Four particles on a line with contact forces, of masses 1, 4, 4 and 1

In the 1D continuum (ħ = 1), four particles with masses 1, 4, 4 and 1 have
H = p₁²/2 + p₂²/8 + p₃²/8 + p₄²/2 − 4δ(x₁₂) − 6δ(x₁₃) − 4δ(x₂₄) − δ(x₃₄).
E is the bottom of the spectrum at zero total momentum, with no exchange symmetry imposed. Here xᵢⱼ = xᵢ − xⱼ.

Final and intermediate bounds are rounded outwards (lower ones down, upper ones up). Percentage gaps come from the printed bounds.

1. Pairs. If the momentum k is conjugate to a separation x, the lowest level of ak² − gδ(x) is −g²/(4a). A sum of such terms is at least the sum of their minima, and repulsions can be dropped. If each particle splits its kinetic energy equally among its attractive pairs, they get a = 5/16, 5/16, 5/16, 5/16, and E ≥ −(2·16/(5/16) + 36/(5/16) + 1/(5/16))/4 = −55.2.

2. Local energy. The kinks of ψ = exp(−0.8(4|x₁₂| + 6|x₁₃| + 4|x₂₄| + |x₃₄|)) cancel every δ. With the particles in a given order, ψ decays along each gap at a rate that sums the coefficients across it. Let Q = Σ (change of rate at a particle)²/(its mass). With rates in units of 0.8, Hψ/ψ = −0.32Q. Up to symmetry the orders are
1234: rates 10, 10, 5; Q = 10² + 5²/4 + 5² = 525/4
1243: rates 10, 10, 7; Q = 10² + 3² + 7²/4 = 485/4
1324: rates 10, 5, 5; Q = 10² + 5²/4 + 5² = 525/4
1342: rates 10, 5, 8; Q = 10² + 5²/4 + 3² + 8²/4 = 525/4
1423: rates 10, 15, 7; Q = 10² + 5² + 8²/4 + 7²/4 = 613/4
1432: rates 10, 15, 8; Q = 10² + 5² + 7²/4 + 8²/4 = 613/4
2134: rates 8, 10, 5; Q = 8²/4 + 2² + 5²/4 + 5² = 205/4
2143: rates 8, 10, 7; Q = 8²/4 + 2² + 3² + 7²/4 = 165/4
2314: rates 8, 15, 5; Q = 8²/4 + 7²/4 + 10² + 5² = 613/4
2413: rates 8, 5, 7; Q = 8²/4 + 3² + 2² + 7²/4 = 165/4
3124: rates 7, 5, 5; Q = 7²/4 + 2² + 5² = 165/4
3214: rates 7, 15, 5; Q = 7²/4 + 8²/4 + 10² + 5² = 613/4
By Barta's inequality a worst order, 1423, gives E ≥ −0.32·(613/4) = −49.04.

3. The same ψ as a trial state. An order's weight is its relative multiplicity (1 unless marked) over the product of its rates:
Σ weights = 1/500 + 1/700 + 1/250 + 1/400 + 1/1050 + 1/1200 + 1/400 + 1/560 + 1/600 + 1/280 + 1/175 + 1/525 = 101/3500 ≤ 0.028858,
Σ weights·Q = (525/4)/500 + (485/4)/700 + (525/4)/250 + (525/4)/400 + (613/4)/1050 + (613/4)/1200 + (205/4)/400 + (165/4)/560 + (613/4)/600 + (165/4)/280 + (165/4)/175 + (613/4)/525 = 1509/560 ≥ 2.6946,
so E ≤ −0.32·2.6946/0.028858 ≤ −29.87.

Result: −49.04 ≤ E ≤ −29.87. Relative to the trial state's total binding, 29.87, the gaps are 84.8% (equal shares) and 64.2% (local energy). Orders equivalent to 1423 hold 3.3% of ψ², and those equivalent to 3124, with the largest weight, hold 19.8%.

The same argument bounds each pair of fragments. Their largest Q add up to one of these values, each shown for one split:
234 and 1: 4²/4 + 1²/4 + 5² = 117/4
134 and 2: 6² + 1² + 7²/4 = 197/4
124 and 3: 4² + 4² + 8²/4 = 48
123 and 4: 10² + 4²/4 + 6²/4 = 113
34 and 12: 1²/4 + 1² + 4² + 4²/4 = 85/4
24 and 13: 4²/4 + 4² + 6² + 6²/4 = 65
23 and 14: 0
So the break-up threshold is at least −0.32·113 = −36.16, which is too low for −29.87 to prove binding.

Second case. Four particles with masses 1, 1, 4 and 4 have
H = p₁²/2 + p₂²/2 + p₃²/8 + p₄²/8 − 2δ(x₁₂) − 2δ(x₁₃) + δ(x₁₄) − 3δ(x₂₃) − δ(x₂₄) − δ(x₃₄).

1. Pairs. If each particle splits its kinetic energy equally among its attractive pairs, they get a = 5/12, 7/24, 5/24, 11/48, 5/48, and E ≥ −(4/(5/12) + 4/(7/24) + 9/(5/24) + 1/(11/48) + 1/(5/48))/4 = −7746/385 ≥ −20.12.

2. Local energy. The kinks of ψ = exp(−0.2(5|x₁₂| + 8|x₁₃| − 4|x₁₄| + 12|x₂₃| + 4|x₂₄| + 10|x₃₄|)) cancel every δ. With rates in units of 0.2, Hψ/ψ = −0.02Q. Up to symmetry the orders are
1234: rates 9, 20, 10; Q = 9² + 11² + 10²/4 + 10²/4 = 252
1243: rates 9, 20, 30; Q = 9² + 11² + 10²/4 + 30²/4 = 452
1324: rates 9, 23, 10; Q = 9² + 14²/4 + 13² + 10²/4 = 324
1342: rates 9, 23, 21; Q = 9² + 14²/4 + 2²/4 + 21² = 572
1423: rates 9, 27, 30; Q = 9² + 18²/4 + 3² + 30²/4 = 396
1432: rates 9, 27, 21; Q = 9² + 18²/4 + 6²/4 + 21² = 612
2134: rates 21, 20, 10; Q = 21² + 1² + 10²/4 + 10²/4 = 492
2143: rates 21, 20, 30; Q = 21² + 1² + 10²/4 + 30²/4 = 692
2314: rates 21, 27, 10; Q = 21² + 6²/4 + 17² + 10²/4 = 764
2413: rates 21, 23, 30; Q = 21² + 2²/4 + 7² + 30²/4 = 716
3124: rates 30, 23, 10; Q = 30²/4 + 7² + 13² + 10²/4 = 468
3214: rates 30, 27, 10; Q = 30²/4 + 3² + 17² + 10²/4 = 548
By Barta's inequality the worst order, 2314, gives E ≥ −0.02·764 = −15.28.

3. The same ψ as a trial state.
Σ weights = 1/1800 + 1/5400 + 1/2070 + 1/4347 + 1/7290 + 1/5103 + 1/4200 + 1/12600 + 1/5670 + 1/14490 + 1/6900 + 1/8100 ≤ 0.0026183,
Σ weights·Q = 252/1800 + 452/5400 + 324/2070 + 572/4347 + 396/7290 + 612/5103 + 492/4200 + 692/12600 + 764/5670 + 716/14490 + 468/6900 + 548/8100 ≥ 1.1777,
so E ≤ −0.02·1.1777/0.0026183 ≤ −8.99.

Result: −15.28 ≤ E ≤ −8.99. Relative to the trial state's total binding, 8.99, the gaps are 124% (equal shares) and 70.0% (local energy). Orders equivalent to 2314 hold 6.7% of ψ², and those equivalent to 1234, with the largest weight, hold 21.2%.

The same argument bounds each pair of fragments. Their largest Q (0 for one without attraction) add up to one of these values, each shown for one split:
234 and 1: 16² + 6²/4 + 22²/4 = 386
134 and 2: 18²/4 + 12² + 6²/4 = 234
124 and 3: 9² + 9² = 162
123 and 4: 13² + 4²/4 + 17² = 462
34 and 12: 10²/4 + 10²/4 + 5² + 5² = 100
23 and 14: 12² + 12²/4 = 180
So the break-up threshold is at least −0.02·462 = −9.24, which is too low for −8.99 to prove binding.

Third case. Four particles with masses 4, 1, 1 and 4 have
H = p₁²/8 + p₂²/2 + p₃²/2 + p₄²/8 − δ(x₁₄) − 2δ(x₂₃) − δ(x₂₄) − 3δ(x₃₄).

1. Pairs. If each particle splits its kinetic energy equally among its attractive pairs, they get a = 1/6, 1/2, 7/24, 7/24, and E ≥ −(1/(1/6) + 4/(1/2) + 1/(7/24) + 9/(7/24))/4 = −169/14 ≥ −12.072.

2. Local energy. The kinks of ψ = exp(−0.2(10|x₁₄| + 5|x₂₃| + 4|x₂₄| + 12|x₃₄|)) cancel every δ. With rates in units of 0.2, Hψ/ψ = −0.02Q. Up to symmetry the orders are
1234: rates 10, 19, 26; Q = 10²/4 + 9² + 7² + 26²/4 = 324
1243: rates 10, 19, 17; Q = 10²/4 + 9² + 2²/4 + 17² = 396
1324: rates 10, 27, 26; Q = 10²/4 + 17² + 1² + 26²/4 = 484
1342: rates 10, 27, 9; Q = 10²/4 + 17² + 18²/4 + 9² = 476
1423: rates 10, 16, 17; Q = 10²/4 + 6²/4 + 1² + 17² = 324
1432: rates 10, 16, 9; Q = 10²/4 + 6²/4 + 7² + 9² = 164
2134: rates 9, 19, 26; Q = 9² + 10²/4 + 7² + 26²/4 = 324
2143: rates 9, 19, 17; Q = 9² + 10²/4 + 2²/4 + 17² = 396
2314: rates 9, 16, 26; Q = 9² + 7² + 10²/4 + 26²/4 = 324
2413: rates 9, 27, 17; Q = 9² + 18²/4 + 10²/4 + 17² = 476
3124: rates 17, 27, 26; Q = 17² + 10²/4 + 1² + 26²/4 = 484
3214: rates 17, 16, 26; Q = 17² + 1² + 10²/4 + 26²/4 = 484
By Barta's inequality a worst order, 1324, gives E ≥ −0.02·484 = −9.68.

3. The same ψ as a trial state.
Σ weights = 1/4940 + 1/3230 + 1/7020 + 1/2430 + 1/2720 + 1/1440 + 1/4446 + 1/2907 + 1/3744 + 1/4131 + 1/11934 + 1/7072 = 7/2040 ≤ 0.0034314,
Σ weights·Q = 324/4940 + 396/3230 + 484/7020 + 476/2430 + 324/2720 + 164/1440 + 324/4446 + 396/2907 + 324/3744 + 476/4131 + 484/11934 + 484/7072 = 41/34 ≥ 1.2058,
so E ≤ −0.02·1.2058/0.0034314 ≤ −7.028.

Result: −9.68 ≤ E ≤ −7.028. Relative to the trial state's total binding, 7.028, the gaps are 71.8% (equal shares) and 37.7% (local energy). Orders equivalent to 1324 hold 4.2% of ψ², and those equivalent to 1432, with the largest weight, hold 20.2%.

The same argument bounds each pair of fragments. Their largest Q add up to one of these values, each shown for one split:
234 and 1: 9² + 8²/4 + 17² = 386
134 and 2: 10²/4 + 12² + 22²/4 = 290
124 and 3: 10²/4 + 4² + 14²/4 = 90
123 and 4: 5² + 5² = 50
34 and 12: 12² + 12²/4 = 180
24 and 13: 4² + 4²/4 = 20
23 and 14: 5² + 5² + 10²/4 + 10²/4 = 100
So the break-up threshold is at least −0.02·386 = −7.72, which is too low for −7.028 to prove binding.